Uncertainty principles compared for a quadratic potential with a 1/r³ core in four dimensions

(a) A particle in four dimensions has H = −∇² + V with V = r²/4 + 1/(2r³) (ħ²/2m = 1). E₀ is its lowest energy with angular momentum ℓ = 2. Find which inequalities for the kinetic energy T bound E₀, and how well.
(b) As in (a), with V = 4r² + 1/(2r³).

Bounds are rounded outwards (lower ones down, upper ones up). Gaps and percentages come from the rounded numbers as printed.

(a) Writing ψ = r²Yf(r), with Y a spherical harmonic, makes f a radial function in 8 dimensions, with ∇²f = f″ + 7f′/r and weight r⁷.

The radial field r^q has divergence (q + 7)r^(q − 1), so Cauchy–Schwarz gives 4T⟨r^(2q)⟩ ≥ (q + 7)²⟨r^(q − 1)⟩². The power means ⟨r^k⟩^(1/k) grow with k.

Hardy, q = −1. T ≥ 9⟨1/r²⟩, so H ≥ U = r²/4 + 9/r² + 1/(2r³), and
  r³(U − 3) = r⁵/4 − 3r³ + 9r + 1/2 = (r − 49/20)²(r³/4 + 49r²/40 + 2403r/1600 + 49/8000) + 1921r/128000 + 1482351/3200000 ≥ 0
gives E₀ ≥ 3.

Coulomb, q = 0. With s = 1/⟨1/r⟩, T ≥ 49/(4s²), while ⟨r²⟩ ≥ s² and ⟨1/r³⟩ ≥ 1/s³. So ⟨H⟩ ≥ F = s²/4 + 49/(4s²) + 1/(2s³), and
  s³(F − 4027/1152) = s⁵/4 − 4027s³/1152 + 49s/4 + 1/2 = (s − 8/3)²(s³/4 + 10827s²/8192 + 909s/512 + 9/128) + 287s⁴/24576 ≥ 0
gives E₀ ≥ 4027/1152 > 3.495.

Heisenberg, q = 1. With s = √⟨r²⟩, T ≥ 16/s², while ⟨r²⟩ = s² and ⟨1/r³⟩ ≥ 1/s³. So ⟨H⟩ ≥ F = s²/4 + 16/s² + 1/(2s³), and
  s³(F − 4) = s⁵/4 − 4s³ + 16s + 1/2 = s(s − 17/6)²(s²/4 + 17s/12 + 97/48) + (17/216)(s − 2)² + 53s/576 + 5/27 ≥ 0
gives E₀ ≥ 4.

Upper bound. The mean energy of any trial state is at least E₀. Take f = φ = r³ e^(−5r/2), so that f′/φ = 3/r − 5/2. Averaging over the normalized φ², ⟨rⁿ⁺¹⟩/⟨rⁿ⟩ = (n + 14)/5, so ⟨1/r³⟩ = 125/1716, ⟨1/r²⟩ = 25/156, ⟨1/r⟩ = 5/13 and ⟨r²⟩ = 42/5. Then
  kinetic = ⟨25/4 − 15/r + 9/r²⟩ = 25/4 − 75/13 + 75/52 = 25/13
  potential = ⟨r²/4 + 1/(2r³)⟩ = 21/10 + 125/3432 = 36661/17160
and E₀ ≤ 25/13 + 36661/17160 = 69661/17160 < 4.060.

A more flexible state does better. Take f = (1 − r/6)φ with φ = r^(5/2) e^(−2r), so that f′/φ = r/3 − 31/12 + 5/(2r). Averaging over the normalized φ², ⟨rⁿ⁺¹⟩/⟨rⁿ⟩ = (n + 13)/4, so ⟨1/r³⟩ = 8/165, ⟨1/r²⟩ = 4/33, ⟨1/r⟩ = 1/3, ⟨r⟩ = 13/4, ⟨r²⟩ = 91/8, ⟨r³⟩ = 1365/32 and ⟨r⁴⟩ = 1365/8. Then
  norm = ⟨r²/36 − r/3 + 1⟩ = 91/288 − 13/12 + 1 = 67/288
  kinetic = ⟨r²/9 − 31r/18 + 1201/144 − 155/(12r) + 25/(4r²)⟩ = 91/72 − 403/72 + 1201/144 − 155/36 + 25/33 = 727/1584
  potential = ⟨r⁴/144 − r³/12 + r²/4 + 1/(72r) − 1/(6r²) + 1/(2r³)⟩ = 455/384 − 455/128 + 91/32 + 1/216 − 2/99 + 4/165 = 45869/95040
and E₀ ≤ (727/1584 + 45869/95040)/(67/288) = 89489/22110 < 4.048.

So 4.000 ≤ E₀ ≤ 4.048, a gap of 1.4% of the height above the bottom of the well (3.39). Numerically (uncertified) E₀ ≈ 4.0385. On the same scale the lower bounds 3.000, 3.495 and 4.000 miss it by 31%, 16% and 1.1%, and the upper bounds 4.060 and 4.048 by 0.63% and 0.28%.

(b) Hardy, q = −1. T ≥ 9⟨1/r²⟩, so H ≥ U = 4r² + 9/r² + 1/(2r³), and
  r³(U − 304/25) = 4r⁵ − 304r³/25 + 9r + 1/2 = (r − 5/4)²(4r³ + 10r² + 659r/100 + 7/320) + (53/64)(r − 3/4)² ≥ 0
gives E₀ ≥ 304/25 = 12.16.

Coulomb, q = 0. With s = 1/⟨1/r⟩, T ≥ 49/(4s²), while ⟨r²⟩ ≥ s² and ⟨1/r³⟩ ≥ 1/s³. So ⟨H⟩ ≥ F = 4s² + 49/(4s²) + 1/(2s³), and
  s³(F − 113/8) = 4s⁵ − 113s³/8 + 49s/4 + 1/2 = (s − 4/3)²(4s³ + 32s²/3 + 173s/24 + 7/27) + 41s/324 + 19/486 ≥ 0
gives E₀ ≥ 113/8 > 14.12.

Heisenberg, q = 1. With s = √⟨r²⟩, T ≥ 16/s², while ⟨r²⟩ = s² and ⟨1/r³⟩ ≥ 1/s³. So ⟨H⟩ ≥ F = 4s² + 16/s² + 1/(2s³), and
  s³(F − 16) = 4s⁵ − 16s³ + 16s + 1/2 = (s − 17/12)²(4s³ + 34s²/3 + 97s/12 + 17/108) + 1157s/5184 + 2863/15552 ≥ 0
gives E₀ ≥ 16.

Upper bound. Take f = φ = r³ e^(−5r), so that f′/φ = 3/r − 5. Averaging over the normalized φ², ⟨rⁿ⁺¹⟩/⟨rⁿ⟩ = (n + 14)/10, so ⟨1/r³⟩ = 250/429, ⟨1/r²⟩ = 25/39, ⟨1/r⟩ = 10/13 and ⟨r²⟩ = 21/10. Then
  kinetic = ⟨25 − 30/r + 9/r²⟩ = 25 − 300/13 + 75/13 = 100/13
  potential = ⟨4r² + 1/(2r³)⟩ = 42/5 + 125/429 = 18643/2145
and E₀ ≤ 100/13 + 18643/2145 = 35143/2145 < 16.39.

A more flexible state does better. Take f = (1 − r/3)φ with φ = r^(5/2) e^(−4r), so that f′/φ = 4r/3 − 31/6 + 5/(2r). Averaging over the normalized φ², ⟨rⁿ⁺¹⟩/⟨rⁿ⟩ = (n + 13)/8, so ⟨1/r³⟩ = 64/165, ⟨1/r²⟩ = 16/33, ⟨1/r⟩ = 2/3, ⟨r⟩ = 13/8, ⟨r²⟩ = 91/32, ⟨r³⟩ = 1365/256 and ⟨r⁴⟩ = 1365/128. Then
  norm = ⟨r²/9 − 2r/3 + 1⟩ = 91/288 − 13/12 + 1 = 67/288
  kinetic = ⟨16r²/9 − 124r/9 + 1201/36 − 155/(6r) + 25/(4r²)⟩ = 91/18 − 403/18 + 1201/36 − 155/9 + 100/33 = 727/396
  potential = ⟨4r⁴/9 − 8r³/3 + 4r² + 1/(18r) − 1/(3r²) + 1/(2r³)⟩ = 455/96 − 455/32 + 91/8 + 1/27 − 16/99 + 32/165 = 46693/23760
and E₀ ≤ (727/396 + 46693/23760)/(67/288) < 16.34.

So 16.00 ≤ E₀ ≤ 16.34, a gap of 2.6% of the height above the bottom of the well (12.9). Numerically (uncertified) E₀ ≈ 16.302. On the same scale the lower bounds 12.16, 14.12 and 16.00 miss it by 32%, 17% and 2.3%, and the upper bounds 16.39 and 16.34 by 0.68% and 0.29%.